Three lower bounds compared for a sum of exponentials

(a) A particle in three dimensions has H = −∇² + V with V = −20e^(−r) + 4e^(−2r) (ħ²/2m = 1). E₀ is its lowest energy. Bound E₀ by a solvable potential, by a factorization and by Temple's inequality.
(b) As in (a), with V = −20e^(−r) + 10e^(−2r).

Bounds are rounded outwards (lower ones down, upper ones up), and energy variances are rounded up. Gaps, percentages and ratios of misses come from the rounded numbers as printed.

(a) The ground state has no node, so work among s states. On u = rψ, with u(0) = 0, H acts as −u″ + Vu. Put z = 1 − e^(−r) ∈ (0, 1), so that z′ = 1 − z and V = −16 + 12z + 4z².

The Hulthén potential V₀ = −3/z has levels eₙ = −(3 + (n + 1)²)²/(2n + 2)² while (n + 1)² < 3, and a continuum from −3. Since
  z(V − V₀ + 19/6) = 3 − 77z/6 + 12z² + 4z³ = 4z(z − 1/2)² + 16(z − 83/192)² + 23/2304 ≥ 0
min–max gives E₀ ≥ −4 − 19/6 = −43/6.

For real W(r), integrating ‖u′ + Wu‖² by parts gives H = A†A + U, with A = d/dr + W and U = V + W′ − W² (it is enough to treat u that vanish near r = 0). As A†A ≥ 0, E₀ ≥ inf U, and a number lies under U if the difference can be written with no negative term. With W = a/z + b + kz, U = −(a² + a)/z² + (a − 2ab)/z − 2ak − b² + k − 16 + (−2bk − k + 12)z + (4 − k²)z², and inf U is largest near a = −1.00, b = 0.760 and k = 2.63. For W = −1/z + 3/4 + 21z/8,
  W′ = 1/z² − 1/z + 21/8 − 21z/8 and W² = 1/z² − 3/(2z) − 75/16 + 63z/16 + 441z²/64
  U = 1/(2z) − 139/16 + 87z/16 − 185z²/64
  z(U + 229/40) = 1/2 − 237z/80 + 87z²/16 − 185z³/64 = (z − 2/5)²(25/8 − 185z/64) ≥ 0
so E₀ ≥ −229/40 = −5.725.

Let E₁ be the bottom of the rest of the spectrum in this sector. The Hulthén potential V₀ = −7/z has levels eₙ = −(7 + (n + 1)²)²/(2n + 2)² while (n + 1)² < 7, and a continuum from −7. Since
  z(V − V₀ − 17/4) = 7 − 81z/4 + 12z² + 4z³ = (z − 5/8)²(55/8 + 4z) + (81/8)(z − 47/72)² ≥ 0
min–max gives E₁ ≥ −121/16 + 17/4 = −53/16 > −10/3. If E₁ ≥ ρ, then (H − E₀)(H − ρ) ≥ 0, so a state of mean energy η < ρ and variance σ² gives Temple's bounds η − σ²/(ρ − η) ≤ E₀ ≤ η.

For u = (1 + 2z)φ with φ = z e^(−3r/2), (H + 6)u = (31/4 − 65z/2 + 28z² + 8z³)φ. Averaging over the normalized φ², ⟨zⁿ⁺¹⟩/⟨zⁿ⟩ = (n + 3)/(n + 6), so ⟨z⟩ = 1/2, ⟨z²⟩ = 2/7, ⟨z³⟩ = 5/28, ⟨z⁴⟩ = 5/42, ⟨z⁵⟩ = 1/12 and ⟨z⁶⟩ = 2/33. Then
  ‖u‖² = ⟨1 + 4z + 4z²⟩ = 1 + 2 + 8/7 = 29/7
  (u, (H + 6)u) = ⟨31/4 − 17z − 37z² + 64z³ + 16z⁴⟩ = 31/4 − 17/2 − 74/7 + 80/7 + 40/21 = 169/84
  ‖(H + 6)u‖² = ⟨961/16 − 2015z/4 + 5961z²/4 − 1696z³ + 264z⁴ + 448z⁵ + 64z⁶⟩ = 961/16 − 2015/8 + 5961/14 − 2120/7 + 220/7 + 112/3 + 128/33 = 13885/3696
so η = −6 + (169/84)/(29/7) = −1919/348 and σ² = (13885/3696)/(29/7) − (169/348)² < 0.671. Thus E₀ ≥ −1919/348 − 0.671/(−10/3 + 1919/348) > −5.823.

So −5.725 ≤ E₀ ≤ −5.514, a gap of 3.8% of the binding energy. Numerically (uncertified) E₀ ≈ −5.6040. On the same scale the lower bounds −7.167, −5.725 and −5.823 miss it by 28%, 2.2% and 3.9%, and the upper by 1.6%. Here the factorization comes 0.219/0.121 ≈ 1.8 times closer than Temple's inequality.

(b) Put z = 1 − e^(−r) ∈ (0, 1), so that z′ = 1 − z and V = 10z² − 10.

The Hulthén potential V₀ = −3/z has levels eₙ = −(3 + (n + 1)²)²/(2n + 2)² while (n + 1)² < 3, and a continuum from −3. Since
  z(V − V₀ + 8/5) = 3 − 42z/5 + 10z³ = 10z(z − 3/5)² + 12(z − 1/2)² ≥ 0
min–max gives E₀ ≥ −4 − 8/5 = −28/5.

With W = a/z + bz, U = −(a² + a)/z² + a/z − 2ab + b − 10 − bz + (10 − b²)z², and inf U is largest near a = −0.875 and b = 2.96. For W = 59z/20 − 7/(8z),
  W′ = 7/(8z²) − 7/(8z) + 59/20 − 59z/20 and W² = 49/(64z²) − 413/80 + 3481z²/400
  U = 7/(64z²) − 7/(8z) − 151/80 − 59z/20 + 519z²/400
  z²(U + 437/100) = 7/64 − 7z/8 + 993z²/400 − 59z³/20 + 519z⁴/400 = (z − 1/3)²[(519/400)(z − 139/173)² + 1467/179920] + (4/39)(z − 31/80)² ≥ 0
so E₀ ≥ −437/100 = −4.37.

The Hulthén potential V₀ = −7/z has levels eₙ = −(7 + (n + 1)²)²/(2n + 2)² while (n + 1)² < 7, and a continuum from −7. Since
  z(V − V₀ − 29/6) = 7 − 89z/6 + 10z³ = (z − 7/10)²(14 + 10z) + (7/50 − 2z/15) ≥ 0
min–max gives E₁ ≥ −121/16 + 29/6 = −131/48 > −11/4.

For u = (1 + 5z/2)φ with φ = z e^(−3r/2), (H + 4)u = (−1/z + 71/4 − 365z/8 + 10z² + 25z³)φ. Averaging over the normalized φ², ⟨zⁿ⁺¹⟩/⟨zⁿ⟩ = (n + 3)/(n + 6), so ⟨1/z²⟩ = 10, ⟨1/z⟩ = 5/2, ⟨z⟩ = 1/2, ⟨z²⟩ = 2/7, ⟨z³⟩ = 5/28, ⟨z⁴⟩ = 5/42, ⟨z⁵⟩ = 1/12 and ⟨z⁶⟩ = 2/33. Then
  ‖u‖² = ⟨1 + 5z + 25z²/4⟩ = 1 + 5/2 + 25/14 = 37/7
  (u, (H + 4)u) = ⟨−1/z + 61/4 − 5z/4 − 1665z²/16 + 50z³ + 125z⁴/2⟩ = −5/2 + 61/4 − 5/8 − 1665/56 + 125/14 + 625/84 = −26/21
  ‖(H + 4)u‖² = ⟨1/z² − 71/(2z) + 6501/16 − 26235z/16 + 152745z²/64 − 25z³ − 8725z⁴/4 + 500z⁵ + 625z⁶⟩ = 10 − 355/4 + 6501/16 − 26235/32 + 152745/224 − 125/28 − 43625/168 + 125/3 + 1250/33 = 2653/528
so η = −4 + (−26/21)/(37/7) = −470/111 and σ² = (2653/528)/(37/7) − (26/111)² < 0.896. Thus E₀ ≥ −470/111 − 0.896/(−11/4 + 470/111) > −4.838.

So −4.370 ≤ E₀ ≤ −4.234, a gap of 3.2% of the binding energy. Numerically (uncertified) E₀ ≈ −4.2859. On the same scale the lower bounds −5.600, −4.370 and −4.838 miss it by 31%, 2.0% and 13%, and the upper by 1.2%. Here the factorization comes 0.5521/0.0841 ≈ 6.6 times closer than Temple's inequality.